Is there a gap in a qubit chain with the moves 001 ↔ 100 and 011 ↔ 101?

Each site of an infinite chain has the states |0⟩, |1⟩, and H = Σhᵢ, where hᵢ acts on 3 consecutive sites as P₁ + P₂ + (1/2)P₃, with orthogonal projectors on
P₁: |001⟩ − 2|100⟩
P₂: 2|011⟩ − |101⟩
P₃: the span of |010⟩, |111⟩
Bound Δ, the infimum of the positive spectrum over all finite defects and domain walls between zero-energy states.

All bounds are rounded outwards (lower ones down, upper ones up). The percentage width comes from the printed bounds, as does the percentage after “at least”, which is rounded down.

The moves conserve the count N(1). Up to period 3, the repeating pattern on which no term acts is 0.

Upper bounds. H maps a finite defect in such patterns only to other shapes and positions of it, and any positive level among these is at least Δ (z is the Bloch phase per step, tried at ±1). A search of hundreds of defects for low levels gave this example:
- …000 1 000… only hops, in steps of 2. On it 10H = 15 − 4z − 4z⁻¹. At z = 1 this is 7/10.

On 4 sites, h₁+h₂ splits the strings on which it acts into connected classes:
0001 0100: [[2,−4], [−4,13]]/10, characteristic polynomial 10x² − 15x + 1, eigenvalues (15 − √185)/20, (15 + √185)/20
0010 1000 (and 1 more with this spectrum): [[7,−4], [−4,8]]/10, characteristic polynomial 10x² − 15x + 4, eigenvalues (15 − √65)/20, (15 + √65)/20
0011 0101 1001 1100: [[10,−4,−4,0], [−4,7,0,0], [−4,0,10,−4], [0,0,−4,8]]/10, characteristic polynomial 250x⁴ − 875x³ + 1020x² − 455x + 64, eigenvalues 0.265, 0.560, 1.08, 1.59
0111 1011 1101: [[13,−4,0], [−4,10,−4], [0,−4,2]]/10, characteristic polynomial 50x³ − 125x² + 72x − 1, eigenvalues 0.0142, 0.869, 1.62
1110: 1/2
1111: 1

On 5 sites, h₁+h₂+h₃ has these lowest classes:
00001 00100 10000: [[2,−4,0], [−4,15,−4], [0,−4,8]]/10, characteristic polynomial 50x³ − 125x² + 67x − 4, eigenvalues 0.0681, 0.664, 1.77
00011 00101 01001 01100 10001 10100: [[10,−4,−4,0,0,0], [−4,9,0,0,−4,0], [−4,0,15,−4,0,0], [0,0,−4,16,0,−4], [0,−4,0,0,10,−4], [0,0,0,−4,−4,15]]/10, characteristic polynomial (50x² − 125x + 67)(500x⁴ − 2500x³ + 4195x² − 2675x + 488), eigenvalues 0.299, (25 − √89)/20, 0.964, 1.54, …
00111 01011 01101 10011 10101 11001 11100: [[15,−4,0,−4,0,0,0], [−4,15,−4,0,0,0,0], [0,−4,10,0,−4,0,0], [−4,0,0,18,−4,−4,0], [0,0,−4,−4,9,0,0], [0,0,0,−4,0,10,−4], [0,0,0,0,0,−4,13]]/10, eigenvalues 0.357, 0.641, 1.03, 1.18, …
01110 10110 11010: [[13,−4,0], [−4,10,−4], [0,−4,7]]/10, characteristic polynomial (x − 1)(100x² − 200x + 59), eigenvalues (10 − √41)/10, 1, (10 + √41)/10
01111 10111 11011 11101: [[18,−4,0,0], [−4,15,−4,0], [0,−4,10,−4], [0,0,−4,7]]/10, characteristic polynomial (x − 1)(2x − 3)(50x² − 125x + 39), eigenvalues (25 − √313)/20, 1, 3/2, (25 + √313)/20

A short certificate, checked exactly, is M = 0.37{h₁,h₂} + 0.5{h₂,h₃} + 0.13{h₃,h₄} + 0.5{h₁,h₃} + 0.5{h₂,h₄} + {h₁,h₄} + ΣᵢΣ_P aᵢ(P) g(P) Pᵢ ≥ 0, where h = Σg(P) P:
projector | g | a₁, a₂, a₃, a₄ | g − Σa
P₁ | 1 | 0.23, 0.13, −0.07, 0.13 | 0.58
P₂ | 1 | −0.2, 0.5, 0.02, 0.1 | 0.58
P₃ | 1/2 | −0.19, −0.07, 0.13, 0.05 | 0.58
The anticommutators have total weight 1 at each distance up to 3, as in H², and farther terms commute and have products ≥ 0. So the translates of M add up to at most H² − 0.58H, and Δ ≥ 0.58.

Lower bounds. Let εₘ be the least nonzero level of m consecutive terms with open ends. Terms more than 2 apart commute, so their products are ≥ 0, and ‖h‖ ≤ 1. Squaring the block and adding its translates, as Knabe did, then gives Δ ≥ (mεₘ − 2²)/(m − 2), which no length below makes positive. More flexibly, a semidefinite program makes Σᵢⱼhᵢhⱼ/(m − |i − j|) − γΣhᵢ/m + Y⊗1 − 1⊗Y ≥ 0 on the block, where Y acts on the excited states of m − 1 terms, within each class of strings that they connect. Over all translates Y cancels and only distant products are missing, so H² ≥ γH and Δ ≥ γ.
m | largest matrix | εₘ ≥ | in the class of | unknowns in Y | γ | seconds
3 | 7 | 0.0681 | 00001 | 27 | 0.364 | 0.04
4 | 13 | 0.0762 | 000001 | 86 | 0.699999 | 0.05
5 | 24 | 0.0760 | 0000001 | – | not run | <0.01
6 | 46 | 0.0768 | 00000001 | – | not run | 0.01
7 | 86 | 0.0768 | 000000001 | – | not run | 0.03
8 | 166 | 0.0769 | 0000000001 | – | not run | 0.06
9 | 314 | 0.0769 | 00000000001 | – | not run | 0.2

What mattered at m = 4. Each version of that inequality is limited by a worst block state (uncertified), whose products at distance 0, 1, … add up to about the best γ, in units of its energy. With Y = 0 it has 3, 6, 49, 42% of its energy on successive terms, whereas Y forces equal shares.
version | % of its energy in the leading parts of h | products by distance | γ
Y = 0 | P₃: 52, P₁: 48 | 0.741, −0.693, −0.251, ≈0 | none
no products beyond distance 2 | P₂: 52, P₃: 47, P₁: 1 | 0.764, −0.163, −0.233 | 0.368
full | P₃: 71, P₁: 29 | 0.643, 0.286, −0.229, ≈0 | 0.699999

So 0.699999 ≤ Δ ≤ 7/10, a width of under 0.001% of the upper bound. The level ε₉ ≤ 0.0770, with ≈0, <1, ≈0, 1, <1, 5, 3, 56, 35% of its energy on successive terms, lies at least 88% below Δ: the ends put it inside the bulk gap.